Nine impenetrable particles of unequal masses

Point particles of masses 3, 1, 1, 1, 1, 1, 1, 6 and 6 keep that order in a hard box of length 1. H = −Σ(1/mᵢ)∂ᵢ², and ψ vanishes at every contact, so this is a billiard in a 9-simplex. Bound its ground energy E, in units of π².

Bounds are rounded outwards (lower ones down, upper ones up). Percentages come from the printed bounds.

Equal masses m are free fermions with E = 285/m, and adding mass lowers E, so 95/2 ≤ E ≤ 285.

Let s₀, …, s₉ be the gaps. Their product φ is positive, and its local energy Hφ/φ, whose minimum is a lower bound (Barta), is 2/(3s₀s₁) + 2/(s₁s₂) + 2/(s₂s₃) + 2/(s₃s₄) + 2/(s₄s₅) + 2/(s₅s₆) + 2/(s₆s₇) + 1/(3s₇s₈) + 1/(3s₈s₉). Apply AM–GM with the weights (6, 7, 7, 7, 7, 6, 8, 3, 5)/56. The resulting monomial is least at s = (6, 13, 14, 14, 14, 13, 14, 11, 8, 5)/112, so π²E ≥ 8×56³/(5⁵·6¹²·7²⁸·8¹⁶·11¹¹·13²⁶·14⁵⁶·18⁹·30⁵)^(1/56), or E ≥ 110.1.

Dropping the kinetic energy of every (k + 1)-th particle turns it into a wall that may stand anywhere. A block between walls costs e/length², and by Hölder the blocks together cost at least (Σ∛e)³. Unequal blocks are triangles and tetrahedra, certified by finite elements. Their e and all cube roots are rounded down.

k | frozen particles | blocks' masses and e | cost
1 | 1, 3, 5, 7, 9 | (1) 1; (1) 1; (1) 1; (6) 1/6 | (1 + 1 + 1 + 0.550)³ ≥ 44.73
1 | 2, 4, 6, 8 | (3) 1/3; (1) 1; (1) 1; (1) 1; (6) 1/6 | (0.693 + 1 + 1 + 1 + 0.550)³ ≥ 76.38
2 | 1, 4, 7 | (1, 1) 5; (1, 1) 5; (6, 6) 5/6 | (1.709 + 1.709 + 0.941)³ ≥ 82.82
2 | 2, 5, 8 | (3) 1/3; (1, 1) 5; (1, 1) 5; (6) 1/6 | (0.693 + 1.709 + 1.709 + 0.550)³ ≥ 101.2
2 | 3, 6, 9 | (3, 1) 3.111; (1, 1) 5; (1, 6) 2.475 | (1.459 + 1.709 + 1.352)³ ≥ 92.34
3 | 1, 5, 9 | (1, 1, 1) 14; (1, 1, 6) 8.718 | (2.410 + 2.058)³ ≥ 89.19
3 | 2, 6 | (3) 1/3; (1, 1, 1) 14; (1, 6, 6) 5.220 | (0.693 + 2.410 + 1.734)³ ≥ 113.1
3 | 3, 7 | (3, 1) 3.111; (1, 1, 1) 14; (6, 6) 5/6 | (1.459 + 2.410 + 0.941)³ ≥ 111.2
3 | 4, 8 | (3, 1, 1) 10.12; (1, 1, 1) 14; (6) 1/6 | (2.163 + 2.410 + 0.550)³ ≥ 134.4

Each particle moves in k of its k + 1 rows, so E ≥ 44.73 + 76.38 ≥ 121.1, E ≥ (82.82 + 101.2 + 92.34)/2 ≥ 138.1 and E ≥ (89.19 + 113.1 + 111.2 + 134.4)/3 ≥ 149.2. From above, try Πsᵃ, with a power a for each gap.

gap | adjacent Σ1/m | a | Σ(1/m)/(2a − 1) | mean s
s₀ | 1/3 | 1 | 1/3 | 3/39.5 = 0.076
s₁ | 1/3 + 1 = 4/3 | 3/2 | 2/3 | 4/39.5 = 0.101
s₂ | 1 + 1 = 2 | 7/4 | 4/5 | 4.5/39.5 = 0.114
s₃ | 1 + 1 = 2 | 7/4 | 4/5 | 4.5/39.5 = 0.114
s₄ | 1 + 1 = 2 | 7/4 | 4/5 | 4.5/39.5 = 0.114
s₅ | 1 + 1 = 2 | 7/4 | 4/5 | 4.5/39.5 = 0.114
s₆ | 1 + 1 = 2 | 7/4 | 4/5 | 4.5/39.5 = 0.114
s₇ | 1 + 1/6 = 7/6 | 3/2 | 7/12 | 4/39.5 = 0.101
s₈ | 1/6 + 1/6 = 1/3 | 1 | 1/3 | 3/39.5 = 0.076
s₉ | 1/6 | 1 | 1/6 | 3/39.5 = 0.076

With Σ(2a + 1) = 39.5 and the fourth column's sum, Dirichlet's integral gives π²E ≤ 38.5×37.5×(73/12)/4. A polynomial factor improves on it:

degree | terms | E ≤ | excess over 149.2 | time
0 | 1 | 222.5 | 49% | 7 ms
1 | 10 | 214.9 | 44% | 7 ms
2 | 55 | 202.9 | 36% | 10 ms
3 | 220 | 196.4 | 32% | 0.1 s

So 149.2 ≤ E ≤ 196.4, where the lower bound is that of k = 3. The last trial state has the mean gaps (0.068, 0.104, 0.120, 0.120, 0.121, 0.120, 0.120, 0.100, 0.069, 0.058).